The low levels of Li₅H₆²⁰⁺ as a centred tetrahedron with a larger concentric octahedron

Nucleus 1 (charge 3) is at the origin; nuclei 2–5 (charge 3) are 1.2 from the origin along (1,1,1), (1,−1,−1), (−1,1,−1) and (−1,−1,1); nuclei 6–11 (charge 1) are 1.8 from the origin along ±x, ±y and ±z. They are held fixed. An electron in ℝ³, at distances r₁, …, r₁₁ from them, has H = −½Δ − 3/r₁ − … − 3/r₅ − 1/r₆ − … − 1/r₁₁ in atomic units. Which levels lie below −9.68, and in what order?

Bounds are rounded outwards (lower ones down, upper ones up). Gaps come from the printed bounds.

The point group Td makes the sites within {2–5} and {6–11} equivalent. Its 5 symmetry sectors are named here by a function that belongs to each, about the centroid, (s) being the invariant one; (x²−y²) is 2-fold, and (x,y,z) and (z(x²−y²)) are 3-fold. The second level of (s) is called 2(s). One s orbital on each of the 11 sites spans 3×(s), 2×(x,y,z) and (x²−y²), and the 33 p orbitals span 2×(s), 6×(x,y,z), 2×(x²−y²) and 3×(z(x²−y²)).

The table gives the distances Rᵢⱼ and, from their unrounded values, the potential of the other charges Zⱼ and ⟨H⟩ (rounded up) in each nucleus's own 1s orbital.
site | to 1 | to 2–5 | to 6–11 | Σ Zⱼ/Rᵢⱼ | 1s energy
1 | – | 1.2 (×4) | 1.8 (×6) | 13.3 | −17.7
2 | 1.2 | 1.96 (×3) | 1.48 (×3), 2.68 (×3) | 10.2 | −14.7
6 | 1.8 | 1.48 (×2), 2.68 (×2) | 2.55 (×4), 3.6 | 9.81 | −9.58

By Birman–Schwinger, the levels below −(4.4)²/2 are as many as the eigenvalues above 4.4 of Σ ZᵢPᵢₙ/n, where Zᵢ is site i's charge and Pᵢₙ projects on its shell n of Sturmians (hydrogen orbitals with exponent 4.4) in the inner product of −½Δ + 9.68. Past shell N, replacing 1/n by 0 can only lower that count, and by 1/(N+1) only raise it. The larger count is finite once 21/(N+1) < 4.4, from N = 4 on. Interval arithmetic gives these numbers of levels in each sector, and of states in all:
N | (s) | (x,y,z) | (x²−y²) | others | states | time
2 | ≥0 | ≥0 | ≥0 | ≥0 | ≥0 | 4 ms
3 | ≥1 | ≥0 | ≥0 | ≥0 | ≥1 | 6 ms
4 | 1–12 | 0–18 | 0–8 | 0–7 | 1–103 | 20 ms
6 | 2–4 | 2–4 | 0–1 | 0–1 | 8–21 | 40 ms
8 | 2–3 | 2–3 | 1 | 0 | 10–14 | 0.1 s
12 | 3 | 3 | 1 | 0 | 14 | 1.2 s
So exactly 14 states, not counting spin, lie below −9.68.

Moving the exponent from 4.4 until a count changes encloses each level E.
level | N=4 (0.1 s) | N=8 (0.3 s) | N=12 (2.2 s) | functions | last gap/(−E)
1(s) | [−22.3, −12.7] | [−18.16, −17.50] | [−17.97, −17.80] | 403 | 1%
2(s) | [−21.9, −7.5] | [−15.1, −13.1] | [−14.49, −14.05] | 403 | 3%
3(s) | [−15.7, −5.0] | [−11.2, −9.5] | [−10.68, −10.35] | 403 | 3%
1(x,y,z) | [−21.9, −9.3] | [−15.5, −14.2] | [−15.09, −14.78] | 989 | 2%
2(x,y,z) | [−15.0, −6.7] | [−12.25, −11.43] | [−12.07, −11.92] | 989 | 1%
3(x,y,z) | [−13.6, −4.6] | [−9.97, −9.32] | [−9.890, −9.848] | 989 | 0.4%
1(x²−y²) | [−13.8, −6.1] | [−11.14, −10.76] | [−11.101, −11.081] | 595 | 0.2%
Of 15 pairs of levels in different sectors, these columns order 0, 12 and 15. N = 12 proves 1(s) < 1(x,y,z) < 2(s) < 2(x,y,z) < 1(x²−y²) < 3(s) < 3(x,y,z).

The first excitation, to 1(x,y,z), costs between 2.71 and 3.19.

With all lengths times 0.5, N = 12 gives 1(s) in [−30.718, −30.664], 1(x,y,z) in [−23.835, −23.751], 2(s) in [−19.77, −19.66], 2(x,y,z) in [−17.476, −17.415], 1(x²−y²) in [−16.996, −16.982], 3(s) in [−13.59, −13.42] and 3(x,y,z) in [−13.956, −13.932]. So on the way 3(s) crosses 3(x,y,z).